The best shape of cluster for the extended Hubbard model on the square lattice at n = 1

Spin-½ electrons move on an infinite two-dimensional lattice. The bond vectors, in the lattice basis, are (1,0), (0,1). Each site has four bonds.

  H = Σ_bonds [−t T_ij + V q_i q_j] + Σ_sites (U/2) q_i²,

with T_ij = Σ_σ (c†_iσ c_jσ + h.c.) and q_i = n_i − 1. Here t = 1, V = −0.5 and U = 6. There is n = 1 electron per site, and e is the ground-state energy per site.

Which of these clusters of six sites gives the highest lower bound on e? Sites are named by position, so 10 is the site at (1,0).
  (a) 00 01 02 10 12 20
  (b) 00 01 02 11 20 21
  (c) 02 10 11 12 13 21
  (d) 02 10 11 12 13 22
  (e) 01 02 10 11 21 22
  (f) 01 02 10 11 12 20
  (g) 00 01 02 10 11 21
  (h) 01 02 10 11 12 21
  (i) 00 01 02 10 11 12

Bounds are rounded outwards (lower ones down, upper ones up). Gaps come from the printed numbers.

Averaging a ground state over the lattice's symmetries keeps its energy and gives equivalent terms equal means. So if a cluster operator h has the same total coefficient, for each type of term, as one cell of H, then e = ⟨h⟩, which is at least the lowest level λ of h over all sectors of particle number and Sᶻ. Particle–hole symmetry makes a chemical potential unnecessary. A cluster's means refer to the lowest state of h, or to a mixture if there are several. A cell has two bonds, so with the sites numbered as listed, equal weights are:
cluster | bonds | shape | weight of a bond | of a site
(a) | 12 14 23 35 46 | path | 2/5 | 1/6
(b) | 12 23 24 46 56 | tree | 2/5 | 1/6
(c) | 14 23 34 36 45 | tree | 2/5 | 1/6
(d) | 14 23 34 45 46 | tree | 2/5 | 1/6
(e) | 12 14 34 45 56 | tree | 2/5 | 1/6
(f) | 12 14 25 34 36 45 | 4-ring, two dangling sites | 1/3 | 1/6
(g) | 12 14 23 25 45 56 | 4-ring, two dangling sites | 1/3 | 1/6
(h) | 12 14 25 34 45 46 | 4-ring, two dangling sites | 1/3 | 1/6
(i) | 12 14 23 25 36 45 56 | two 4-rings | 2/7 | 1/6

Upper bounds come from trial states. Uncorrelated sites, filled at random so as to minimize just the on-site terms, have energy 0. A Hartree–Fock state in a doubled cell (local spins up to 0.42, hardly any net spin) gives e ≤ −0.5585. Separate strips holding 7/8 of the bonds, in matrix-product states of bond dimension 120, give e ≤ −0.5538. A gap is the distance from a lower bound to −0.5585, relative to the energy 0.5585 gained over the uncorrelated sites.

N lists the particle numbers in one optimal mixture, with uncertified probabilities.
cluster | equal weights | optimized weights | gap | N | seconds
(a) | −1.5071 | −1.3659 | 145% | 6 | 0.4
(b) | −1.3697 | −1.1566 | 107% | 5 (0.07), 6 (0.86), 7 (0.07) | 0.7
(c) | −1.3424 | −1.1159 | 99.8% | 6 | 0.3
(d) | −1.3138 | −0.9459 | 69% | 5 (0.063), 6 (0.874), 7 (0.063) | 0.8
(e) | −1.4909 | −1.1505 | 106% | 5 (0.11), 6 (0.78), 7 (0.11) | 0.6
(f) | −1.1807 | −1.0160 | 82% | 4 (0.01), 5 (0.06), 6 (0.86), 7 (0.06), 8 (0.01) | 0.8
(g) | −1.2188 | −0.9878 | 77% | 6 | 0.5
(h) | −1.1087 | −0.9184 | 64% | 6 (0.99), others (0.01) | 0.5
(i) | −1.0487 | −0.9720 | 74% | 6 | 0.3

Cluster (h) is best after optimization, while with equal weights (i) is best. More bonds do not settle it: (i) has 7, against 6 in (h). Reweighting helps (d) most, by 0.3679.

The weights of (a) round to
  h = −0.66 T_12 − (T_14 + T_23)/2 − 0.34(T_35 + T_46)/2 + 1.94(q_1² + q_2²)/2 + 0.98(q_3² + q_4²)/2 + 0.08(q_5² + q_6²)/2 − 0.28 q_1 q_2 − 0.5(q_1 q_4 + q_2 q_3)/2 − 0.22(q_3 q_5 + q_4 q_6)/2.
With 0, 1, 2, … electrons the lowest levels are about 2.00, 0.69, −0.36, −0.86, −1.24, −1.31, −1.366, −1.31, −1.24, −0.86, −0.36, 0.69, 2.00. The proved minimum gives e ≥ −1.3659.

The weights of (d) round to
  h = −1.44(T_14 + T_45 + T_46)/3 − 0.02 T_23 − 0.54 T_34 + 0.06(q_1² + q_5² + q_6²)/3 − 0.01 q_2² + 0.23 q_3² + 2.72 q_4² − 0.77(q_1 q_4 + q_4 q_5 + q_4 q_6)/3 + 0.03 q_2 q_3 − 0.26 q_3 q_4.
The levels are about 2.00, −0.12, −0.82, −0.932, −0.937, −0.948, −0.946, −0.948, −0.937, −0.932, −0.82, −0.12, 2.00. The proved minimum gives e ≥ −0.9484. A separate certificate, not shown, has less rounded coefficients, and its own minimum over all particle numbers gives −0.9459.

For (h), h is the sum over rows of the coefficient times the average of the operators.
operators | equal share | mean at equal shares (uncertified) | optimized coefficient, rounded
T_ij, total −2:
  T_12, T_25 | 1/3 | 1.00 | −0.49
  T_14, T_45 | 1/3 | 0.62 | −1.02
  T_34, T_46 | 1/3 | 1.01 | −0.49
q_i², total 3:
  q_1², q_5² | 1/3 | 0.18 | 0.57
  q_2² | 1/6 | 0.22 | 0.29
  q_3², q_6² | 1/3 | 0.13 | 0.08
  q_4² | 1/6 | 0.29 | 2.06
q_i q_j, total −1:
  q_1 q_2, q_2 q_5 | 1/3 | −0.09 | −1.05
  q_1 q_4, q_4 q_5 | 1/3 | −0.04 | −0.71
  q_3 q_4, q_4 q_6 | 1/3 | −0.10 | 0.76
The levels are about 2.00, −0.35, −0.86, −0.891, −0.918, −0.902, −0.918, −0.902, −0.918, −0.891, −0.86, −0.35, 2.00. The proved minimum gives e ≥ −0.9184. Equal weights let ⟨T_34⟩ exceed ⟨T_14⟩ by 0.39, and the optimum brings both to about 0.79.

The gap 0.3599 of (h) splits among the terms of H by the difference of their uncertified means:
term | coefficient per site | mean in the bound | in the best trial state | part of the gap
T_ij | −2 | 0.7929 | 0.5105 | 0.565
q_i² | 3 | 0.2060 | 0.1433 | −0.188
q_i q_j | −1 | −0.0494 | −0.0326 | −0.017

Two shapes can share H, each adding its own λ. Pairing (h) with (a), (b), (c), (d), (e), (f), (g) or (i) gains nothing at this precision.

Result: −0.9184 ≤ e ≤ −0.5585, a gap of 64%. The lower bound comes from cluster (h), as worked above.

With U and V tripled, the optimized bounds become (a) −0.5335, (b) −0.4175, (c) −0.3903, (d) −0.3239, (e) −0.4106, (f) −0.3954, (g) −0.3758, (h) −0.3153 and (i) −0.3709, so the lead is unchanged.